Handy–Bessis bounds for the potential −0.5/r − 3r + 0.5r³ (five dimensions, ℓ = 1)

A particle in five dimensions has H = p² + V(r), with V = −0.5/r − 3r + 0.5r³ and ħ = 2m = 1. Its angular momentum is ℓ = 1. Bound the lowest level of this sector, E₀.

Bounds, including derived ones, are rounded outwards (lower ones down, upper ones up). Widths and widening factors come from the printed numbers.

The reduced radial function u obeys −u″ + Uu = Eu, with U = 6r⁻² − 0.5r⁻¹ − 3r + 0.5r³, and vanishes at the origin like r³. The lowest state has no node, so μₜ = ∫rᵗ Gu dr, with G = r³, are the moments of a positive measure. For a test function Gh, (H − E)Gh = GR with
  R = −h″ − 6r⁻¹h′ + (0.5r³ − 3r − 0.5r⁻¹ − E)h.
At E = E₀, ∫GRu dr = 0. Taking h = rᵗ gives
  0.5μₜ₊₃ − 3μₜ₊₁ − Eμₜ − 0.5μₜ₋₁ − t(t + 5)μₜ₋₂ = 0
With μ₀ = 1, in terms of E, μ₁, μ₋₁ and μ₂,
  μ₃ = 2E + 6μ₁ + μ₋₁
  μ₄ = 1 + 2Eμ₁ + 12μ₋₁ + 6μ₂
  μ₅ = 28 + 12E + 37μ₁ + 6μ₋₁ + 2Eμ₂
  μ₆ = 6 + 4E² + 48μ₁ + 24Eμ₁ + 72μ₋₁ + 2Eμ₋₁ + 37μ₂

Their Hankel matrix must be positive, also when weighted by r⁻¹. For instance,
  μ₁μ₃ − μ₂² = 2Eμ₁ + 6μ₁² + μ₁μ₋₁ − μ₂² ≥ 0
  μ₂μ₄ − μ₃² = −4E² − 24Eμ₁ + μ₂ − 4Eμ₋₁ − 36μ₁² + 2Eμ₁μ₂ − 12μ₁μ₋₁ + 6μ₂² + 12μ₂μ₋₁ − μ₋₁² ≥ 0
Where that fails, some h has R > 0, which the integral above forbids at E₀. At E = 0,
  h = r³ + 40r² − 300r + 540
  h′ = 3r² + 80r − 300
  h″ = 6r + 80
  R = 0.5r⁶ + 20r⁵ − 153r⁴ + 150r³ + 899.5r² − 1664r − 410 + 1530r⁻¹
R is positive for r > 0, with minimum 15 at r ≈ 1.65. As h > 0 too, the local energy E + R/h exceeds E, and E₀ > 0 (Barta).
At E = 3,
  h = r⁵ + 1000r⁴ − 9400r³ + 26000r² − 8000r − 37160
  h′ = 5r⁴ + 4000r³ − 28200r² + 52000r − 8000
  h″ = 20r³ + 12000r² − 56400r + 52000
  R = 0.5r⁸ + 500r⁷ − 4703r⁶ + 9997r⁵ + 21199.5r⁴ − 68930r³ − 85300r² + 348080r − 248520 + 66580r⁻¹
R is positive for r > 0, with minimum 220 at r ≈ 2.54. Here h changes sign at r ≈ 2.91. Kept only where h < 0, so that hR < 0, the test function is a trial state of energy below E, so E₀ < 3.
The table has the best bounds found as more moments are used, each with an exactly checked h. Diagonalization guides the search for E. The interval's width is relative to the first excitation energy in this sector, E₁ − E₀ ≈ 4.66.

moments up to | matrix size | E₀ | width | seconds
r⁴ | 3 | none | — | 0.01
r⁶ | 4 | ≥ 0.4 | — | 0.02
r⁸ | 5 | [1.01, 2.7] | 0.36 | 0.03
r¹⁰ | 6 | [1.09, 1.38] | 0.062 | 0.04
r¹² | 7 | [1.298, 1.38] | 0.018 | 0.04
r¹⁴ | 8 | [1.305, 1.3196] | 0.0031 | 0.05
r¹⁶ | 9 | [1.3147, 1.3171] | 5.2×10⁻⁴ | 0.09
r²⁰ | 11 | [1.31555, 1.315667] | 2.5×10⁻⁵ | 0.1
r²⁴ | 13 | [1.3156402, 1.3156448] | 9.9×10⁻⁷ | 0.1
r²⁸ | 15 | [1.31564371, 1.31564384] | 2.8×10⁻⁸ | 0.2

With moments up to r¹⁰: leaving out the matrix weighted by r⁻¹ widens the interval to [1.069, 1.38], by a factor of 1.07. Any positive factor may multiply both the measure and the test function, which changes the recursion. With moments up to r¹⁰, and factors scaled to the diagonalized state's size:

factor | E₀ | width
exp(−0.8r) | [1.266, 1.50] | 0.050
exp(−2r) | [1.19, 1.346] | 0.033
exp(−5r) | [1.15, 1.59] | 0.094
exp(−0.2r²) | [1.305, 1.37] | 0.014
exp(−0.5r²) | [1.3131, 1.3188] | 0.0012
exp(−r²) | [−3.0, 1.44] | 0.95

With the factor exp(−0.5r²),
  R = −h″ + (2r − 6r⁻¹)h′ + (0.5r³ − r² − 3r + 7 − 0.5r⁻¹ − E)h
  0.5μₜ₊₃ − μₜ₊₂ − 3μₜ₊₁ + [(2t + 7) − E]μₜ − 0.5μₜ₋₁ − t(t + 5)μₜ₋₂ = 0
At E = 1.29,
  h = r⁵ − 8.2r⁴ + 15r³ + 8r² − 9r + 70.7
  h′ = 5r⁴ − 32.8r³ + 45r² + 16r − 9
  h″ = 20r³ − 98.4r² + 90r + 16
  R = 0.5r⁸ − 5.1r⁷ + 12.7r⁶ + 29.31r⁵ − 170.422r⁴ + 150.1r³ + 321.68r² − 645.49r + 296.197 + 18.65r⁻¹
R is positive for r > 0, with minimum 0.15 at r ≈ 2.27. Also h > 0, so E₀ > 1.29.
At E = 1.43,
  h = r³ − 3.5r² − 0.4r − 6
  h′ = 3r² − 7r − 0.4
  h″ = 6r − 7
  R = 0.5r⁶ − 2.75r⁵ + 0.3r⁴ + 19.47r³ − 26.795r² − 7.278r + 15.78 + 5.4r⁻¹
R is positive for r > 0, with minimum 0.17 at r ≈ 1.57. Here h changes sign at r ≈ 3.98, so E₀ < 1.43.

moments up to | E₀ with this factor | width | seconds
r⁴ | none | — | 0.01
r⁶ | [0.85, 1.40] | 0.12 | 0.03
r⁸ | [1.294, 1.353] | 0.013 | 0.03
r¹⁰ | [1.3131, 1.3188] | 0.0012 | 0.04
r¹² | [1.31518, 1.31578] | 1.3×10⁻⁴ | 0.05
r¹⁴ | [1.315632, 1.31570] | 1.5×10⁻⁵ | 0.06
r¹⁶ | [1.315637, 1.3156446] | 1.6×10⁻⁶ | 0.08
r²⁰ | [1.31564373, 1.31564380] | 1.5×10⁻⁸ | 0.1

E₀ is concave in the coefficient of r in V, with slope ⟨r⟩. The same method gives E₀ ≥ 0.7445523 at −3.3 and E₀ ≥ 1.8785457 at −2.7. The chords to E₀ ≤ 1.31564380 at −3 put ⟨r⟩ in [1.876, 1.904], and diagonalization gives 1.890.

Perturbation theory about the Coulomb potential −12/r, whose lowest state is r³ exp(−2r), multiplies that state by 1 + h₁ + h₂ + …, with
  h₁ = (184r + 9r² − 9r³ − 3r⁴)/96
  h₂ = (18946445r² + 1541295r³ − 1614795r⁴ − 526008r⁵ + 65520r⁶ + 36000r⁷ + 5040r⁸)/10321920
Its partial sums, of the terms as rounded, compare with the best bounds on E₀ as follows.

order | energy term | sum | (sum − nearer bound)/(E₁ − E₀)
0 and 1 | 113/48 ≈ 2.35 | 2.35 | 0.22
2 | ≈ −3.66 | −1.31 | −0.56
3 | ≈ 35.06 | 33.75 | 7.0
4 | ≈ −840.31 | −806.56 | −170

Let E* be the lowest level for ℓ = 2. With test functions r⁴ exp(−0.5r²) h,
  R = −h″ + (2r − 8r⁻¹)h′ + (0.5r³ − r² − 3r + 9 − 0.5r⁻¹ − E)h
  0.5μₜ₊₃ − μₜ₊₂ − 3μₜ₊₁ + [(2t + 9) − E]μₜ − 0.5μₜ₋₁ − t(t + 7)μₜ₋₂ = 0
  μ₃ = −18 + 2E + 6μ₁ + μ₋₁ + 2μ₂
  μ₄ = −35 + 4E − 10μ₁ + 2Eμ₁ + 18μ₋₁ + 10μ₂
  μ₅ = −142 + 20E + 17μ₁ + 4Eμ₁ + 42μ₋₁ + 6μ₂ + 2Eμ₂
At E = 3.143,
  h = r⁵ − 7.5r⁴ + 11r³ + 13r² − 14.1r + 81.2
  h′ = 5r⁴ − 30r³ + 33r² + 26r − 14.1
  h″ = 20r³ − 90r² + 66r + 26
  R = 0.5r⁸ − 4.75r⁷ + 10r⁶ + 33.857r⁵ − 157.4775r⁴ + 89.877r³ + 413.741r² − 690.8837r + 248.6384 + 72.2r⁻¹
R is positive for r > 0, with minimum 0.11 at r ≈ 1.47. Also h > 0, so E* > 3.143.
At E = 3.24,
  h = r³ − 3r² − 1.2r − 7
  h′ = 3r² − 6r − 1.2
  h″ = 6r − 6
  R = 0.5r⁶ − 2.5r⁵ − 0.6r⁴ + 18.46r³ − 19.18r² − 16.812r + 14.28 + 13.1r⁻¹
R is positive for r > 0, with minimum 0.23 at r ≈ 1.71. Here h changes sign at r ≈ 3.80, so E* < 3.24.
Moments up to r²⁰ put E* in [3.15539998, 3.15540005], and E* − E₀ in [1.83975618, 1.83975632].